Cutting a 10-site piece of the triangular lattice into fragments: lower bounds in the attractive Hubbard model

The sites, with one orbital each, lie on a triangular grid:

   1       2
 3   4   5   6
   7       8
     9  10

The 14 nearest-neighbour bonds are 3–4–5–6, 9–10, 1–3, 1–4, 2–5, 2–6, 3–7, 4–7, 5–8, 6–8, 7–9 and 8–10. The Hamiltonian is H = −t Σ hᵢⱼ + U Σ nᵢ↑nᵢ↓, where hᵢⱼ = Σσ (c†ᵢσ cⱼσ + h.c.) hops along a bond. Here t = −1 and U = −6, so energies are in units of |t|.

We bound E₀, the lowest energy of this finite lattice model with five electrons, using interacting pieces of at most five sites.

Bounds are rounded outwards (lower ones down, upper ones up). Gaps and percentages come from the printed numbers.

From above, the best determinant found gives −15.921 and a Lanczos vector of spin 1/2 over 5400 determinants gives E₀ ≤ −16.746, with a hopping energy of −6.59. For a lower bound, put xᵢ = nᵢ − 1 and qᵢ = xᵢ²/2. Since Σxᵢ = −5, the on-site terms equal −6Σqᵢ + 15, and any multiple μ(Σxᵢ + 5) can be subtracted. If H is cut into pieces, E₀ is at least the sum of their lowest eigenvalues, each taken over all electron numbers N and spins S (Anderson's bound).

Start with the stars (a site and its neighbours). A piece that lies inside a larger one is dropped. Each term is shared equally among those of the six pieces that contain it. Here μ = −0.6, which leaves a constant of 18. Like pieces share a row.

piece | how many | N, S | energy ≥
h₁₃ + h₁₄ + 0.5(h₃₄ + h₃₇ + h₄₅ + h₄₇) − 6q₁ − 3q₃ − 2(q₄ + q₅ + q₇) + 0.6x₁ + 0.3x₃ + 0.2(x₄ + x₅ + x₇) | 2 | 4, 0 | −9.815
0.5(h₃₄ + h₃₇ + h₄₇ + h₇₉) − 3q₃ − 2(q₄ + q₇ + q₉) + 0.3x₃ + 0.2(x₄ + x₇ + x₉) | 2 | 2, 0 | −5.686
0.5(h₇₉ + h₉,₁₀) − 2(q₇ + q₉ + q₁₀) + 0.2(x₇ + x₉ + x₁₀) | 2 | 2, 0 | −3.819

So E₀ ≥ 18 − 2×9.815 − 2×5.686 − 2×3.819 = −20.640. The pieces' ground states disagree: ⟨h₃₄⟩ is −0.57 in {1, 3, 4, 5, 7} but 0.05 in {3, 4, 7, 9} (the symmetry-averaged trial state has −0.15), and ⟨q₄⟩ is 0.381 in {1, 3, 4, 5, 7} but 0.461 in {3, 4, 7, 9} (the trial state has 0.369). Moving a little of a term to the piece where it contributes the higher energy raises the sum.

The next table tunes the shares, then adds a free-electron piece that spans the whole graph (its minimum is −Σ|one-electron levels|), and then lets overlapping pieces trade terms Sᵢ·Sⱼ, xᵢxⱼ and longer hops that cancel in the sum. Each entry has its own tuned μ. A linking piece is a bond that those rings miss, with its neighbours if that makes at most six.

pieces | how many | sites in each | equal | tuned | free piece | trades | gap/hopping energy | seconds
bonds | 14 | 2 | −25.56 | −23.99 | −21.71 | −21.71 | 75% | 0.9
stars | 6 | 3–5 | −20.38 | −19.05 | −19.05 | −18.97 | 34% | 1.1
connected triples | 20 | 3 | −22.48 | −19.83 | −19.83 | −19.70 | 45% | 3.6
connected sets of four | 30 | 4 | −22.49 | −19.18 | −19.18 | −19.01 | 34% | 12
fused triangles (joined in pairs where they share a bond) with linking pieces | 6 | 2–5 | −20.58 | −19.52 | −19.52 | −19.48 | 41% | 1.4

For the stars, the three steps remove 37%, 0% and 2% of the equal shares' gap.

Here is a whole certificate on the stars, with the shares from the column “tuned” rounded. Here μ = −0.6, which leaves a constant of 18. Copies are images under the symmetry (1↔2, 3↔6, 4↔5, 7↔8, 9↔10). A piece's slack is its mean in the symmetry-averaged trial state less its bound.

piece | copies | N, S | energy ≥ | slack
h₁₃ + h₁₄ + 0.8h₃₄ + 0.6h₃₇ + 0.5h₄₅ + 0.7h₄₇ − 6q₁ − 4.5q₃ − 6.3q₄ + 0.2q₅ − 1.2q₇ + 0.6x₁ + 0.5x₃ + 0.4x₄ + 0.1x₅ + 0.2x₇ | 2 | 2, 0 | −11.043 | 0.574
0.2h₃₄ + 0.4h₃₇ + 0.3h₄₇ + 0.5h₇₉ − 1.5q₃ + 0.1q₄ − 4.1q₇ − 0.9q₉ + 0.1(x₃ + x₄ + x₉) + 0.3x₇ | 2 | 4, 0 | −3.938 | 0.342
0.5(h₇₉ + h₉,₁₀) − 0.7q₇ − 4.6q₉ − 0.5q₁₀ + 0.1(x₇ + x₁₀) + 0.4x₉ | 2 | 2, 0 | −3.617 | 0.309

So E₀ ≥ 18 − 2×11.043 − 2×3.938 − 2×3.617 = −19.196. The slacks of all copies add up to 2.450, which is this certificate's gap, and 47% of that lies in the piece on {1, 3, 4, 5, 7} and its image. The best entry in the table of all the cuts gives −18.97 ≤ E₀ ≤ −16.746.